Weighted clusters for the spin-1/2 XXZ model on the pendant-spin Union Jack lattice, J = (1, 1, 1, 1), Δ = 1.5

Spins 1/2 sit on the infinite Union Jack lattice with one extra site hanging from every site. Its 2D cell has four sites (A, B, C, D), and A(1,0) is A shifted by (1,0) cells. Each cell's eight bonds form four symmetry classes:
class 1, J₁ = 1: A–A(1,0), A–A(0,1) (making a connected net)
class 2, J₂ = 1: A–B, A–B(1,0), A–B(0,−1), A–B(1,−1) (making a connected net)
class 3, J₃ = 1: A–C (to the pendant sites, making dimers)
class 4, J₄ = 1: B–D (to the pendant sites, making dimers)
H = Σ J (SˣᵢSˣⱼ + SʸᵢSʸⱼ + Δ SᶻᵢSᶻⱼ) counts each bond once, with Δ = 1.5 and ħ = 1. Bound the ground-state energy per site, e.

Bounds are rounded outwards (lower ones down, upper ones up). Unless stated otherwise, gaps and percentages come from the printed numbers.

Let t₁, t₂, t₃, t₄ be the means of ⟨SˣSˣ + SʸSʸ⟩ over each class and z₁, z₂, z₃, z₄ those of ⟨SᶻSᶻ⟩ over each class. Then e = 0.5 t₁ + t₂ + 0.25 t₃ + 0.25 t₄ + 0.75 z₁ + 1.5 z₂ + 0.375 z₃ + 0.375 z₄. One bond splits by its total Sᶻ, with levels −0.875, 0.125, 0.375. Term by term, e ≥ −2 × 0.875 = −1.7500.

Any state bounds e from above. These repeat a unit along the given cell vectors, perhaps with commuting or disjoint gates on top, so that interval arithmetic can evaluate them on the infinite lattice.
optimized unit | repeated by | e ≤
eight unentangled spins | (1,1) (1,−1) | −0.4078
eight spins with 16 commuting gates exp(−iθSᶻSᶻ), one a bond, in local axes | (1,1) (1,−1) | −0.5444
one 16-site cluster | (2,−2) (1,1) | −0.5495
one 16-site cluster joined by two 4-site gates | (2,0) (0,2) | −0.5591

For Anderson's cluster bound, spread one cell's total couplings, 2 for t₁, 4 for t₂, 1 for t₃, 1 for t₄, 3 for z₁, 6 for z₂, 1.5 for z₃ and 1.5 for z₄, over the matching terms in a cluster, to make an operator W. Averaged over its symmetry copies, ⟨W⟩ = 4e in the ground state, so e ≥ λ/4 for its lowest eigenvalue λ. The weights can be tuned, and other terms added with weights that cancel over equivalent places, since neither changes that average. These are five of 23 clusters tried with tuned weights, each the best trade-off of bound and simplicity in its size range, except III, picked as a weaker contrast:
I, a class-2 bond with six of its ten neighbours: A, B, C, D, A(−1,0), A(0,1), B(1,0), B(0,−1)
II, a class-2 bond with eight of its ten neighbours: A, B, C, D, A(−1,0), A(0,1), B(1,0), B(0,−1), A(1,0), A(0,−1)
III, B with its five neighbours and four further sites: B, D, A, A(−1,0), A(0,1), A(−1,1), C, C(−1,0), C(0,1), C(−1,1)
IV, a class-2 bond with its ten neighbours: A, B, C, D, A(−1,1), A(−1,0), A(0,1), B(1,−1), B(1,0), B(0,−1), A(1,0), A(0,−1)
V, a class-2 bond with its ten neighbours and two further sites: A, B, C, D, A(−1,1), A(−1,0), A(0,1), B(1,−1), B(1,0), B(0,−1), A(1,0), A(0,−1), A(1,−1), C(−1,1)

The table has certified lower bounds on e, with the number of free weights in brackets. The gap is from a row's best bound to the best trial state's energy, relative to that energy's magnitude, 0.5591.
cluster | sites | bonds by class | equal weights | tuned weights | added pair terms | added four-site terms | gap | seconds
I | 8 | 2+7+1+1 | −0.7395 | −0.6445 (6) | −0.6430 (10) | −0.6327 (46) | 13% | 0.8
II | 10 | 4+9+1+1 | −0.7716 | −0.6256 (10) | −0.6213 (24) | not run | 11% | 1
III | 10 | 4+4+4+1 | −0.6377 | none free | none free | none free | 14% | 0.2
IV | 12 | 6+13+1+1 | −0.7900 | −0.6113 (18) | −0.5986 (46) | not run | 7.1% | 6
V | 14 | 8+14+2+1 | −0.7478 | −0.6097 (24) | −0.5936 (70) | not run | 6.2% | 51
On V, tuned weights close 73% of the gap from −0.7478 and added pair terms 8.5%.

Number the sites of II from 1 to 10. Each row's terms share its weight evenly.
for | terms | equal weight | mean in a ground state of that W | tuned weight
t₁ | 1–5, 1–6 | 1 | −0.080 | 1.192
t₁ | 1–9, 1–10 | 1 | −0.087 | 0.808
t₂ | 1–2 | 4/9 | −0.015 | 1.041
t₂ | 1–7, 1–8 | 8/9 | 0.038 | 1.274
t₂ | 2–5, 2–6 | 8/9 | −0.076 | 1.172
t₂ | 5–8, 6–7 | 8/9 | −0.284 | 0.297
t₂ | 7–9, 8–10 | 8/9 | −0.312 | 0.216
t₃ | 1–3 | 1 | −0.382 | 1
t₄ | 2–4 | 1 | −0.454 | 1
z₁ | 1–5, 1–6 | 1.5 | −0.105 | 2.135
z₁ | 1–9, 1–10 | 1.5 | −0.106 | 0.865
z₂ | 1–2 | 2/3 | 0.019 | 2.104
z₂ | 1–7, 1–8 | 4/3 | 0.071 | 1.384
z₂ | 2–5, 2–6 | 4/3 | −0.079 | 1.636
z₂ | 5–8, 6–7 | 4/3 | −0.182 | 0.386
z₂ | 7–9, 8–10 | 4/3 | −0.192 | 0.49
z₃ | 1–3 | 1.5 | −0.228 | 1.5
z₄ | 2–4 | 1.5 | −0.240 | 1.5
Equal weights let z₂ be −0.192 on 7–9 but 0.071 on the equivalent 1–7. Tuning gives these two terms the weights 0.25 and 0.69, and both means become −0.053 in a mixture of the tuned W's lowest states. For total Sᶻ = 0, 1, 2, 3, 4, W's lowest levels are −2.4601, −2.5024, −2.5000, −2.5020, −1.3276, and no other sector goes below the least of them. With these rounded weights, interval Cholesky factorization proves W ≥ −2.5025, so e ≥ −0.6257. The table's −0.6256 comes from a separate certificate, with the weights tuned to seven decimals.

That optimum still tells apart operators that the lattice makes equivalent. Added terms equalize the sets (a), (b) and (c) in turn, each the best of up to four tried, using four of the 14 further free weights.
set | added terms | mean just before its turn | weight
(a) | Sᶻ₁Sᶻ₄ | 0.037 | −0.62
(a) | Sᶻ₄Sᶻ₅, Sᶻ₄Sᶻ₆ | 0.051 | 0.62
(b) | SˣSˣ + SʸSʸ on 5–6 | 0.019 | 0.06
(b) | SˣSˣ + SʸSʸ on 5–10, 6–9 | 0.020 | 0.06
(b) | SˣSˣ + SʸSʸ on 9–10 | −0.009 | −0.12
(c) | SˣSˣ + SʸSʸ on 2–3 | 0.054 | −0.24
(c) | SˣSˣ + SʸSʸ on 3–7, 3–8 | 0.073 | 0.24
The 18 earlier weights are now 1.2, 0.8, 0.96, 1.4, 1.17, 0.23, 0.24, 1, 1, 1.99, 1.01, 1.55, 1.3, 2.29, 0.42, 0.44, 1.5, 1.5. With this rounding, W ≥ −2.4935, so e ≥ −0.6234, a gain of 0.0023. With unrounded weights, the three steps bring 51%, 26% and 23% of the gain. The table's −0.6213 comes from a separate certificate, with all 24 free weights tuned to seven decimals.

The best lower bound is the table's entry for V with added pair terms, whose certificate isn't printed. So −0.5936 ≤ e ≤ −0.5591, which is 0.1513 to 0.1858 below the unentangled state's −0.4078.
uncertified mean | optimum of cluster V | best trial state | difference × coefficient in e
t₁ | −0.0804 | −0.0457 | 0.0174
t₂ | −0.0664 | −0.0413 | 0.0251
t₃ | −0.2843 | −0.1947 | 0.0224
t₄ | −0.4281 | −0.4795 | −0.0129
z₁ | −0.1194 | −0.1791 | −0.0448
z₂ | −0.0370 | −0.0105 | 0.0398
z₃ | −0.2099 | −0.2322 | −0.0084
z₄ | −0.2268 | −0.2382 | −0.0043
The last column adds up to 0.0343, which differs from cluster V's gap of 0.0345 owing to rounding.

Retuning cluster IV, without added terms, at other values of Δ gives these bounds, beside some of its uncertified means:
Δ | e ≥ | z₁ | z₂ | z₃ | z₄
0 | −0.3840 | −0.02 | −0.01 | −0.14 | −0.19
0.5 | −0.4413 | −0.02 | −0.03 | −0.15 | −0.21
1 | −0.5133 | −0.06 | −0.04 | −0.18 | −0.21
2 | −0.7191 | −0.14 | −0.04 | −0.22 | −0.23
2.5 | −0.8322 | −0.15 | −0.04 | −0.23 | −0.24
3.5 | −1.0670 | −0.16 | −0.04 | −0.24 | −0.24
Used as a trial state at another Δ, the original ground state has energy e + (0.5 z₁ + z₂ + 0.25 z₃ + 0.25 z₄)(Δ − 1.5), which can't be below that row's bound. Since e ≤ −0.5591, Δ = 3.5 gives 0.5 z₁ + z₂ + 0.25 z₃ + 0.25 z₄ ≥ (−1.0670 + 0.5591)/2 ≥ −0.254 and Δ = 0.5 gives 0.5 z₁ + z₂ + 0.25 z₃ + 0.25 z₄ ≤ (−0.4413 + 0.5591)/(−1) ≤ −0.117.